3-state Potts model on the simple cubic lattice, with J₁, J₂ and J₃

The infinite simple cubic lattice consists of the integer points (x, y, z), with metric R² = x² + y² + z². Each site has one of 3 colours s, and H = Σ J δ(sᵢ, sⱼ), counting each pair once, with couplings labelled by symmetry class.

class | R² | example | pairs per site
1 | 1 | (0,0,0) to (1,0,0) | 3
2 | 2 | (0,0,0) to (1,1,0) | 6
3 | 3 | (0,0,0) to (1,1,1) | 4

Bound the ground-state energy per site, E₀, for (J₁, J₂, J₃) = (1, 1, 1), (−5, 4, 1), (3, 1, 2), (5, 1, 5), (2, 1, −1) and (−3, 1, 2).

With spatial averages P = ⟨δ(sᵢ, sⱼ)⟩, the energy per site is E = 3J₁P₁ + 6J₂P₂ + 4J₃P₃. An inequality that holds in every state of a small cluster can be averaged over all the cluster's symmetry images. That makes it a linear constraint on these moments in any configuration, periodic or not. Below, a, b, c, … are the values on a cluster's sites, in order, and brackets give the classes of their pairs. Each step adds a constraint that the last optimum violates, and minimizes E again. The steps were picked from a wider search, with the final certificate known.

For (1, 1, 1), E = 3P₁ + 6P₂ + 4P₃. Term by term, E ≥ 0 at the moments (P₁, P₂, P₃) = (0, 0, 0).
On the rectangle a (0,0,0), b (1,1,0), c (0,0,1), d (1,1,1) [ac, bd in class 1; ab, cd in 2; ad, bc in 3], unit weights give ⟨Σ N²⟩ = 4 + 4P₁ + 4P₂ + 4P₃ ≥ 4+1+1, or L₁ = −1 + 2P₁ + 2P₂ + 2P₃ ≥ 0. Here N is the total weight of the sites of one colour, and 3 integers with a given sum have the least Σ N² when as equal as possible. It was −1 at the last optimum; now linear programming gives E ≥ 3/2 at (1/2, 0, 0).
On the regular tetrahedron a (0,0,0), b (1,1,0), c (1,0,1), d (0,1,1) [all pairs in class 2], unit weights give ⟨Σ N²⟩ = 4 + 12P₂ ≥ 4+1+1, or L₂ = −1 + 6P₂ ≥ 0. It was −1; now E ≥ 2 at (1/3, 1/6, 0).
On a (0,0,0), b (1,0,0), c (0,1,0), d (1,1,0), e (0,0,1), f (1,0,1), g (0,1,1) [ab, ac, ae, bd, bf, cd, cg, ef, eg in 1; ad, af, ag, bc, be, ce, df, dg, fg in 2; bg, cf, de in 3], unit weights give ⟨Σ N²⟩ = 7 + 18P₁ + 18P₂ + 6P₃ ≥ 9+4+4, or L₃ = −5 + 9P₁ + 9P₂ + 3P₃ ≥ 0. It was −1/2; now E ≥ 13/6 at (7/18, 1/6, 0).
On the cube a (0,0,0), b (1,0,0), c (0,1,0), d (1,1,0), e (0,0,1), f (1,0,1), g (0,1,1), k (1,1,1) [ab, ac, ae, bd, bf, cd, cg, dk, ef, eg, fk, gk in 1; ad, af, ag, bc, be, bk, ce, ck, df, dg, ek, fg in 2; ak, bg, cf, de in 3], unit weights give ⟨Σ N²⟩ = 8 + 24P₁ + 24P₂ + 8P₃ ≥ 9+9+4, or L₄ = −7 + 12P₁ + 12P₂ + 4P₃ ≥ 0. It was −1/3; now E ≥ 9/4 at (5/12, 1/6, 0).
The certificate is E − 9/4 = (1/2)L₂ + (1/4)L₄ + 3P₃, in which no term is negative. From above, a search of periodic cells suggests colour 1 at (0,0,0), (0,0,1); colour 2 at (0,1,0), (1,1,0), (0,1,1); otherwise colour 3, with periods (2,0,0), (0,2,0), (0,0,2) (8-site cell). Per cell 10 of 24, 8 of 48 and 0 of 32 pairs are alike, which matches the optimum, so E₀ = 9/4.
Relative to the ordering energy (a uniformly random configuration’s energy minus this one’s), 13/3 − 9/4 = 25/12, the gap went 108%, 36%, 12%, 4.0%, 0, and dropping one constraint reopens it to 24% (L₂) or 4.0% (L₄). In this structure (1,0,0) and its periodic copies can each change at no cost, and no two share a term, so the residual entropy is at least (1/8) ln 2 per site.

For (−5, 4, 1), E = −15P₁ + 24P₂ + 4P₃. With L₁ to L₄, E ≥ −11 at (1, 1/6, 0).
On (0,0,0), (1,0,0), (0,1,0) [ab, ac in 1; bc in 2], weights −1, 1, 1 give ⟨Σ N²⟩ = 3 − 4P₁ + 2P₂ ≥ 1, or L₅ = 1 − 2P₁ + P₂ ≥ 0. It was −5/6; now E ≥ −19/4 at (7/12, 1/6, 0).
On the tetrahedron a (0,0,0), b (1,0,0), c (0,1,0), d (0,0,1) [ab, ac, ad in 1; bc, bd, cd in 2], weights −1, 1, 1, 1 give ⟨Σ N²⟩ = 4 − 6P₁ + 6P₂ ≥ 1+1, or L₆ = 1 − 3P₁ + 3P₂ ≥ 0. It was −1/4; now E ≥ −7/2 at (1/2, 1/6, 0).
The certificate is E + 7/2 = (3/2)L₂ + 5L₆ + 4P₃. Take colour 1 at (0,0,0); colour 2 at (0,1,0); otherwise colour 3, with periods (1,0,0), (0,2,0), (0,0,2) (4-site cell). Per cell 6 of 12, 4 of 24 and 0 of 16 pairs are alike, which matches the optimum, so E₀ = −7/2.
Relative to the ordering energy, 13/3 + 7/2 = 47/6, the gap went 96%, 16%, 0, and dropping one constraint reopens it to 4.8% (L₂) or 16% (L₆). For general couplings the multipliers are (J₁ + 2J₂)/2 on L₂, −J₁ on L₆ and 4J₃ on P₃. Varying J₃ alone, the proof holds for J₃ ≥ 0.

For (3, 1, 2), E = 9P₁ + 6P₂ + 8P₃. With L₁ to L₆, E ≥ 7/2 at (0, 7/12, 0).
On a (0,0,0), b (0,1,0), c (1,1,0), d (0,0,1), e (1,0,1), with [ab] for δ(a, b), add these lines, whose means follow the arrows:
  2([ab] + [ad] + [bc] + [de]) → 8P₁
  2[bd] + [ac] + [ae] + [ce] → 5P₂
  2([be] + [cd]) → 4P₃
Over 3⁵ states the least sum is 3, so L₇ = −3 + 8P₁ + 5P₂ + 4P₃ ≥ 0. It was −1/12; now E ≥ 43/12 at (1/36, 5/9, 0).
On the octahedron a (0,0,0), b (0,1,0), c (1,1,0), d (0,0,1), e (1,0,1), f (1,1,1), add:
  2([ab] + [ad] + [bc] + [cf] + [de] + [ef]) → 12P₁
  [ac] + [ae] + [bd] + [bf] + [ce] + [df] → 6P₂
  2([af] + [be] + [cd]) → 6P₃
Over 3⁶ states the least sum is 4, so L₈ = −2 + 6P₁ + 3P₂ + 3P₃ ≥ 0. It was −1/6; now E ≥ 15/4 at (1/12, 1/2, 0).
The certificate is E − 15/4 = (1/4)L₄ + L₈ + 4P₃. Take colour 1 at (0,0,0), (0,0,1); colour 2 at (1,0,0), (0,1,0), (1,1,1); otherwise colour 3, with periods (2,0,0), (0,2,0), (0,0,2) (8-site cell). Per cell 2 of 24, 24 of 48 and 0 of 32 pairs are alike, which matches the optimum, so E₀ = 15/4.
Relative to the ordering energy, 23/3 − 15/4 = 47/12, the gap went 6.4%, 4.3%, 0, and dropping one constraint reopens it to 2.1% (L₄) or 4.3% (L₈). As P₁ = 1/12 − (1/12)L₄ + (1/3)L₈ − (2/3)P₃, any configuration within ε of E₀ has 1/12 − (1/3)ε ≤ P₁ ≤ 1/12 + (1/3)ε.

For (5, 1, 5), E = 15P₁ + 6P₂ + 20P₃. With L₁ to L₈, E ≥ 4 at (0, 2/3, 0).
The certificate is E − 4 = 2L₈ + 3P₁ + 14P₃. Take colour 1 at (0,0,0); colour 2 at (0,1,1); otherwise colour 3, with periods (1,0,1), (1,0,−1), (0,2,0) (4-site cell). Per cell 0 of 12, 16 of 24 and 0 of 16 pairs are alike, which matches the optimum, so E₀ = 4.
Relative to the ordering energy, 41/3 − 4 = 29/3, dropping one constraint reopens the gap to 4.1% (L₈). For general couplings the multipliers are 2J₂ on L₈, 3J₁ − 12J₂ on P₁ and 4J₃ − 6J₂ on P₃. Varying J₃ alone, the proof holds for J₃ ≥ 3/2.

For (2, 1, −1), E = 6P₁ + 6P₂ − 4P₃. With L₁ to L₈, E ≥ −5/2 at (0, 1/4, 1).
On the square a (0,0,0), b (1,0,0), c (0,1,0), d (1,1,0) [ab, ac, bd, cd in 1; ad, bc in 2], unit weights give ⟨Σ N²⟩ = 4 + 8P₁ + 4P₂ ≥ 4+1+1, or L₉ = −1 + 4P₁ + 2P₂ ≥ 0. It was −1/2; now E ≥ −2 at (1/6, 1/6, 1).
The certificate is E + 2 = (1/2)L₂ + (3/2)L₉ + 4(1 − P₃). Take colour 1 at (0,0,0); colour 2 at (0,1,0); otherwise colour 3, with periods (1,1,1), (1,−1,1), (−1,1,1) (4-site cell). Per cell 2 of 12, 4 of 24 and 16 of 16 pairs are alike, which matches the optimum, so E₀ = −2.
Relative to the ordering energy, 8/3 + 2 = 14/3, the gap went 11%, 0, and dropping one constraint reopens it to 11% (L₂) or 11% (L₉). The simpler choice of colour 1 where y − z ≡ 0 mod 3; colour 2 for 2; otherwise colour 3 (3-site cell) has moments (1/3, 1/6, 1/2), so the certificate's nonzero terms are L₉ = 2/3 and 1 − P₃ = 1/2, and it lies (3/2)·(2/3) + 4·(1/2) = 3 above the lower bound.

For (−3, 1, 2), E = −9P₁ + 6P₂ + 8P₃. With L₁ to L₉, E ≥ −4 at (2/3, 1/3, 0).
The certificate is E + 4 = 3L₅ + L₆ + 8P₃. Take colour 1 where z ≡ 0 mod 2; otherwise colour 2 (2-site cell). Per cell 4 of 6, 4 of 12 and 0 of 8 pairs are alike, which matches the optimum, so E₀ = −4.
Relative to the ordering energy, 5/3 + 4 = 17/3, dropping one constraint reopens the gap to 18% (L₅) or 4.4% (L₆). The simpler choice of colour 1 everywhere has moments (1, 1, 1), so the certificate's nonzero terms are L₆ = 1 and P₃ = 1, and it lies 1 + 8·1 = 9 above the lower bound.

The searches whose results were kept took 0.8 s.